Weighted clusters for the spin-1/2 Heisenberg model on a 1/6-depleted body-centred cubic lattice, J = (0.5, 1, 0.5, 0.5)

Spins 1/2 sit on an infinite body-centred cubic lattice with 1/6 of its sites removed. Its 3D cell has five sites (A1, A2, B1, B2, C), and B1(1,0,0) is B1 shifted by (1,0,0) cells. Each cell's 16 bonds form four symmetry classes:
class 1, J₁ = 0.5: A1–B1, A1–B1(1,0,0), A1–B1(0,−1,0), A1–B1(1,−1,0), A2–B2, A2–B2(1,0,0), A2–B2(0,−1,0), A2–B2(1,−1,0) (making sheets)
class 2, J₂ = 1: A1–C, A1–C(1,0,0), A2–C(0,0,1), A2–C(1,0,1) (making one-dimensional strands)
class 3, J₃ = 0.5: A1–A2, A1–A2(−1,0,0) (making chains)
class 4, J₄ = 0.5: B1–B2, B1–B2(−1,0,0) (making chains)
H = Σ J Sᵢ·Sⱼ counts each bond once, with ħ = 1. Bound the ground-state energy per site, e.

Bounds are rounded outwards (lower ones down, upper ones up). Unless stated otherwise, gaps and percentages come from the printed numbers.

Let c₁, c₂, c₃, c₄ be the means of ⟨S·S⟩ over each class. Then e = 0.8 c₁ + 0.8 c₂ + 0.2 c₃ + 0.2 c₄. Adding angular momenta shows 4c₂ ≥ −3/2 on a four-arm star (C, A1, A1(−1,0,0), A2(0,0,−1), A2(−1,0,−1)), 4c₁ + 2c₄ ≥ −2 on a six-arm star (B1, A1, B2, A1(−1,0,0), A1(0,1,0), B2(−1,0,0), A1(−1,1,0)) and 4c₁ + 2c₂ + 2c₃ ≥ −5/2 on an eight-arm star. Multiplying by 0.15, 0.1 and 0.1 and summing gives e ≥ −0.6750.

Any state bounds e from above. These repeat a unit along the given cell vectors, perhaps with commuting or disjoint gates on top, so that interval arithmetic can evaluate them on the infinite lattice.
optimized unit | repeated by | e ≤
ten unentangled spins | (1,0,0) (1,0,−2) (0,1,0) | −0.5 + 10⁻⁶
ten spins with 32 commuting gates exp(−iθSᶻSᶻ), one a bond, in local axes | (1,0,0) (1,0,−2) (0,1,0) | −0.5906
one 10-site cluster | (1,0,0) (1,0,−2) (0,1,0) | −0.5395
one 10-site cluster joined by two 4-site and one 2-site gate | (1,0,0) (1,0,−2) (0,1,0) | −0.5723

For Anderson's cluster bound, spread one cell's total couplings, 4 for c₁, 4 for c₂, 1 for c₃ and 1 for c₄, over the matching terms in a cluster, to make an operator W. Averaged over its symmetry copies, ⟨W⟩ = 5e in the ground state, so e ≥ λ/5 for its lowest eigenvalue λ. The weights can be tuned, and other terms added with weights that cancel over equivalent places, since neither changes that average. These are six of 46 clusters tried with tuned weights, each the best trade-off of bound and simplicity in its size range, except V, picked as a weaker contrast:
I, a class-1 bond with five of its twelve neighbours: A1, B1, A1(−1,0,0), A2(−1,0,0), B2, B1(1,0,0), C
II, a square with five of its 15 neighbours: A1, B1, B2, B1(1,0,0), A1(0,1,0), A2, A2(−1,0,0), C, C(1,0,0)
III, A1 with its eight neighbours and two further sites: A1, A2, A2(−1,0,0), C, C(1,0,0), B2, B2(0,−1,0), B1, B1(1,0,0), B1(0,−1,0), B1(1,−1,0)
IV, a class-2 bond with nine of its ten neighbours and two further sites: A1, C, A1(−1,0,0), A2(−1,0,0), C(1,0,0), A2(0,0,−1), B1, B1(0,−1,0), A2, B1(1,0,0), B1(1,−1,0), B2, B2(0,−1,0)
V, A1 with its eight neighbours and four further sites: A1, A2, A2(−1,0,0), C, C(1,0,0), B2, B2(0,−1,0), B1, B1(1,0,0), B1(0,−1,0), B1(1,−1,0), C(1,0,1), C(−1,0,1)
VI, A1 with its eight neighbours and seven further sites: A1, C, C(1,0,0), A2(0,0,−1), A2, A2(−1,0,0), A1(1,0,0), A1(−1,0,0), B2, B2(0,−1,0), B1, B1(1,0,0), B1(0,−1,0), B1(1,−1,0), A2(1,0,−1), A2(−1,0,−1)

The table has certified lower bounds on e, with the number of free weights in brackets. The gap is from a row's best bound to the best trial state's energy, relative to that energy's magnitude, 0.5906.
cluster | sites | bonds by class | equal weights | tuned weights | added pair terms | added four-site terms | gap | seconds
I | 7 | 4+2+2+2 | −0.8322 | −0.7970 (6) | −0.7960 (8) | −0.7960 (18) | 35% | 0.1
II | 9 | 6+2+2+2 | −0.7624 | −0.7063 (2) | −0.7019 (4) | −0.7018 (7) | 19% | 0.2
III | 11 | 8+2+2+4 | −0.7129 | −0.6706 (1) | −0.6637 (3) | −0.6636 (11) | 12% | 0.4
IV | 13 | 10+5+3+4 | −0.7135 | −0.6620 (11) | −0.6545 (26) | not run | 11% | 3
V | 13 | 8+4+2+4 | −0.7300 | −0.6698 (2) | −0.6635 (7) | not run | 12% | 1
VI | 16 | 12+8+4+4 | −0.7028 | −0.6549 (6) | −0.6489 (17) | not run | 9.9% | 22
On VI, tuned weights close 43% of the gap from −0.7028 and added pair terms 5.3%.

Number the sites of VI from 1 to 16. Each row's terms share its weight evenly.
for | terms | equal weight | mean in a ground state of that W | tuned weight
c₁ | 1–11, 1–12, 1–13, 1–14 | 4/3 | −0.315 | 3.7
c₁ | 5–9, 5–10, 6–9, 6–10 | 4/3 | −0.384 | 0.3
c₁ | 7–12, 7–14, 8–11, 8–13 | 4/3 | −0.404 | 0
c₂ | 1–2, 1–3 | 1 | −0.272 | 2.8
c₂ | 2–4, 3–4 | 1 | −0.377 | 0.4
c₂ | 2–8, 3–7 | 1 | −0.303 | 0.4
c₂ | 2–16, 3–15 | 1 | −0.473 | 0.4
c₃ | 1–5, 1–6 | 0.5 | −0.271 | 1.1
c₃ | 5–7, 6–8 | 0.5 | −0.304 | −0.1
c₄ | 9–11, 9–12, 10–13, 10–14 | 1 | −0.333 | 1
Equal weights let c₂ be −0.473 on 2–16 but −0.272 on the equivalent 1–2. Tuning gives these two terms the weights 0.20 and 1.4, and both means become −0.355 in a mixture of the tuned W's lowest states. For total Sᶻ = 0, 1, 2, 3, 4, W's lowest levels are −3.2747, −3.2533, −3.2062, −3.1202, −2.9699, and no other sector goes below the least of them. With these rounded weights, interval Cholesky factorization proves W ≥ −3.2748, so e ≥ −0.6550. The table's −0.6549 comes from a separate certificate, with the weights tuned to seven decimals.

That optimum still tells apart operators that the lattice makes equivalent. Added terms equalize the sets (a) and (b) in turn, each the best of up to four tried, using two of the eleven further free weights.
set | added terms | mean just before its turn | weight
(a) | S·S on 1–9, 1–10 | 0.220 | −1.11
(a) | S·S on 5–12, 5–14, 6–11, 6–13 | 0.239 | 1.11
(b) | S·S on 9–10 | 0.213 | −0.83
(b) | S·S on 11–13, 12–14 | 0.231 | 0.83
The ten earlier weights are now 3.51, 0.53, −0.04, 2.85, 0.41, 0.37, 0.37, 1.04, −0.04, 1. With this rounding, W ≥ −3.2468, so e ≥ −0.6494, a gain of 0.0056. With unrounded weights, the two steps bring 62% and 38% of the gain. The table's −0.6489 comes from a separate certificate, with all 17 free weights tuned to seven decimals.

The best lower bound is the table's entry for VI with added pair terms, whose certificate isn't printed. So −0.6489 ≤ e ≤ −0.5906, which is 0.0906 to 0.1489 below the unentangled state's −0.5. Quantum Monte Carlo on 960 sites at temperature 1/40 gives an uncertified −0.6034 ± 0.0002, 78% of the way from the lower bound to the upper.
uncertified mean | optimum of cluster VI | best trial state | difference × coefficient in e
c₁ | −0.3006 | −0.2737 | 0.0215
c₂ | −0.3509 | −0.3238 | 0.0217
c₃ | −0.2535 | −0.2497 | 0.0008
c₄ | −0.3845 | −0.3134 | 0.0142
The last column adds up to 0.0582, which differs from cluster VI's gap of 0.0583 owing to rounding.

Retuning cluster IV, without added terms, at other values of J₄ gives these bounds, beside its uncertified means:
J₄ | e ≥ | c₁ | c₂ | c₃ | c₄
−0.1 | −0.5769 | −0.29 | −0.38 | −0.22 | −0.10
0.1 | −0.5982 | −0.30 | −0.38 | −0.23 | −0.36
0.3 | −0.6290 | −0.29 | −0.38 | −0.24 | −0.40
0.7 | −0.6962 | −0.27 | −0.39 | −0.24 | −0.43
0.9 | −0.7312 | −0.27 | −0.39 | −0.24 | −0.44
1.3 | −0.8028 | −0.26 | −0.39 | −0.25 | −0.45
Used as a trial state at another J₄, the original ground state has energy e + (0.4 c₄)(J₄ − 0.5), which can't be below that row's bound. Since e ≤ −0.5906, J₄ = 1.3 gives c₄ ≥ (−0.8028 + 0.5906)/0.32 ≥ −0.664 and J₄ = −0.1 gives c₄ ≤ (−0.5769 + 0.5906)/(−0.24) ≤ −0.057.